Choosing moments to bound the energy of a nine-site piece of the triangular lattice in the attractive Hubbard model

The sites, with one orbital each, lie on a triangular grid:

 1
   2   3
 4   5   6   7
   8       9

The 13 nearest-neighbour bonds are 1–2–3, 4–5–6–7, 2–4, 2–5, 3–5, 3–6, 4–8, 5–8, 6–9 and 7–9. The Hamiltonian is H = −t Σ hᵢⱼ + U Σ nᵢ↑nᵢ↓, where hᵢⱼ = Σσ (c†ᵢσ cⱼσ + h.c.) hops along a bond. Here t = 1 and U = −4, so energies are in units of t.

E₀ is the lowest energy of this finite lattice model with 11 electrons. Which of 10 families of constraints raise a lower bound on it most cheaply?

Bounds are rounded outwards (lower ones down, upper ones up). Unless stated otherwise, gaps and percentages come from the printed numbers.

The one-electron levels are −3.372, −1.956, −0.851, −0.401, 0.636, 1, 1.252, 1.593 and 2.099, so 11 free electrons leave an open shell, with one in the orbital at 1, at a total of −10.89. With the interaction, the best determinant found gives E₀ ≤ −25.859, and a Lanczos vector of spin 1/2 over 10,584 determinants gives E₀ ≤ −26.742. Their difference, 0.883, serves as the correlation energy.

A ground state chosen with total Sᶻ = ½ makes the matrix ⟨A†B⟩ positive semidefinite for A, B in any list of operators, and has ⟨A†(Σnᵢ − 11)⟩ = ⟨A†(Sᶻ − ½)⟩ = 0, so the least ⟨H⟩ under these conditions is a lower bound. The first list has 1, cᵢσ, nᵢ, nᵢ↑nᵢ↓, cᵢ↑cᵢ↓, the spins Sᵢ and their adjoints. Averaging over the symmetry (7↔9) leaves 398 unknown moments, and the bound is −30.889, which up to rounding is the free value plus U for five pairs. No state has the optimal moments found. They make site 5 empty, single and double with probabilities p₀ = 0.613, p₁ = 0.000 and p₂ = 0.387, for which Cauchy–Schwarz limits √(⟨h₂₅⟩² + ⟨h₃₅⟩² + ⟨h₄₅⟩² + ⟨h₅₆⟩² + ⟨h₅₈⟩²) to √(8p₁)(√p₀ + √p₂) = 0.00, yet they have √(0.381² + 1.063² + 0.608² + 0.825² + 1.155²) = 1.91.

At site 3 the equations of motion are
  [c₃↑, H] = −c₂↑ − c₅↑ − c₆↑ − 4n₃↓c₃↑,
  [n₃↓c₃↑, H] = −4n₃↓c₃↑ − (n₃↓c₂↑ − S⁻₃c₂↓ + c†₂↓c₃↑c₃↓) − (n₃↓c₅↑ − S⁻₃c₅↓ + c†₅↓c₃↑c₃↓) − (n₃↓c₆↑ − S⁻₃c₆↓ + c†₆↓c₃↑c₃↓).
They suggest some of these 10 candidates, each taken together with adjoints, spin-rotated images and i ↔ j:
- Hubbard operators: nᵢ↓cᵢ↑ on the 9 sites
- bond hops: c†ᵢσ cⱼσ′ on the 13 bonds
- bond pairs: cᵢσ cⱼσ′ on the 13 bonds
- charge-dressed electrons: nᵢcⱼ↑ on the 13 bonds
- pair-dressed holes: c†ⱼ↓cᵢ↑cᵢ↓ on the 13 bonds
- electron triples: cᵢ↑cᵢ↓cⱼ↑ on the 13 bonds
- spin twists: Sᵢ×Sⱼ on the 13 bonds
- distant spin dressings: Sᶻᵢcₖ↑ + S⁻ᵢcₖ↓ on the 13 pairs i, k two bonds apart
- distant pair dressings: c†ₖ↓cᵢ↑cᵢ↓ on the 13 pairs i, k two bonds apart
- three-site density matrices: ρ ⪰ 0 on the 21 connected triples

Each round tries every candidate left. The table gives the share of the remaining gap that it closes, and in brackets the moments that it adds. Of those that close at least 2% and a third of the round's largest share, the best per added moment is kept. A row ends when its family is kept, and too large means over 3500 moments. Nothing tried in round 5 reaches 2%, so we stop there. Figures for sets whose bounds aren't printed use unrounded values.

candidate | round 1 | round 2 | round 3 | round 4 | round 5
Hubbard operators | 71% (172)
bond hops | 69% (1160) | 24% (1114) | 15% (974) | too large | too large
bond pairs | 0% (548) | 0% (502) | <0.1% (446) | 0.1% (363) | too large
charge-dressed electrons | <0.1% (771) | 41% (929)
pair-dressed holes | 0% (713) | 22% (949) | 45% (1441)
electron triples | 0% (681) | 0% (633) | 0.3% (521) | 2% (248)
spin twists | 0% (196) | 0% (196) | <0.1% (196) | 0% (196) | 0% (196)
distant spin dressings | 6% (809) | 4% (1003) | 3% (1797) | too large | too large
distant pair dressings | 0% (690) | 8% (918) | 12% (1617) | too large | too large
three-site density matrices | too large | too large | too large | too large | too large

round | added | moments | largest block | seconds for the kept set | E₀ ≥ | gap/correlation energy
1 | Hubbard operators | 570 | 23 | 0.2 | −27.928 | 134%
2 | charge-dressed electrons | 1499 | 39 | 1.7 | −27.445 | 80%
3 | pair-dressed holes | 2940 | 62 | 8.5 | −27.126 | 43%
4 | electron triples | 3188 | 62 | 13 | −27.118 | 43%

The charge-dressed electrons work together with the Hubbard operators: they raise the bound by under 0.001 in round 1, but by 0.483 in round 2. Once the Hubbard operators are in, the gain from bond hops falls from 2.879 to 0.288. Leaving one family out of the final set multiplies its gap by 11 (Hubbard operators), 1.57 (charge-dressed electrons), 1.86 (pair-dressed holes) and 1.02 (electron triples).

Here are some uncertified moments of the optima found, beside the symmetry-averaged trial state's.

moment | round 1 | round 2 | round 4 | trial state
⟨n₁⟩ | 1.781 | 1.801 | 1.805 | 1.847
⟨n₂⟩ | 1.077 | 1.067 | 1.059 | 1.022
⟨n₃⟩ | 1.207 | 1.129 | 1.131 | 1.148
⟨n₄⟩ | 1.159 | 1.121 | 1.094 | 1.087
⟨n₅⟩ | 0.782 | 0.736 | 0.702 | 0.589
⟨n₁↑n₁↓⟩ | 0.839 | 0.853 | 0.851 | 0.869
⟨n₂↑n₂↓⟩ | 0.400 | 0.387 | 0.373 | 0.336
⟨n₃↑n₃↓⟩ | 0.507 | 0.435 | 0.429 | 0.418
⟨n₄↑n₄↓⟩ | 0.475 | 0.437 | 0.412 | 0.389
⟨n₅↑n₅↓⟩ | 0.248 | 0.217 | 0.197 | 0.137
⟨h₁₂⟩ | 0.765 | 0.690 | 0.691 | 0.673
⟨h₂₃⟩ | 0.732 | 0.745 | 0.753 | 0.787
⟨h₂₄⟩ | 0.821 | 0.901 | 0.902 | 0.903
⟨h₂₅⟩ | 0.525 | 0.534 | 0.547 | 0.566
⟨h₃₅⟩ | 0.733 | 0.790 | 0.780 | 0.834

The mean occupations per one-electron orbital, each rounded on its own, are:

level | round 1 | round 2 | round 4 | trial state
−3.372 | 1.969 | 1.944 | 1.927 | 1.922
−1.956 | 1.959 | 1.911 | 1.901 | 1.898
−0.851 | 1.921 | 1.885 | 1.887 | 1.888
−0.401 | 1.828 | 1.807 | 1.812 | 1.809
0.636 | 1.375 | 1.497 | 1.493 | 1.497
1.000 | 0.935 | 1.117 | 1.101 | 1.072
1.252 | 0.603 | 0.504 | 0.527 | 0.573
1.593 | 0.285 | 0.209 | 0.200 | 0.173
2.099 | 0.123 | 0.127 | 0.152 | 0.168

With the multipliers checked in interval arithmetic, the families kept give −27.118 ≤ E₀ ≤ −26.742. For other values of U, here is the bracket with the first list and Hubbard operators, and the share of it that one more family closes. Families that would need 1800 moments or more in the original model are left out.

U | −8 | −2 | 1 | 2 | 4 | 8 | 16
E₀ ≤ | −45.143 | −18.264 | −7.613 | −4.600 | 0.689 | 9.662 | 26.256
E₀ ≥ | −46.779 | −18.948 | −7.823 | −5.259 | −0.690 | 7.716 | 23.979
bond hops | 16% | 32% | 30% | 33% | 30% | 28% | 23%
bond pairs | 0% | 0% | 0% | 0.4% | 0.1% | 0% | 0%
charge-dressed electrons | 38% | 45% | 45% | 35% | 34% | 42% | 49%
pair-dressed holes | 25% | 23% | 23% | 11% | 7% | 5% | 2%
electron triples | 0% | 0% | 0% | 0% | 0% | 0% | 0%
spin twists | 0% | 0% | 0% | 0% | 0% | 0% | 0%
distant spin dressings | 4% | 5% | 25% | 11% | 7% | 7% | 6%
distant pair dressings | 10% | 8% | 9% | 3% | 2% | 1% | 1%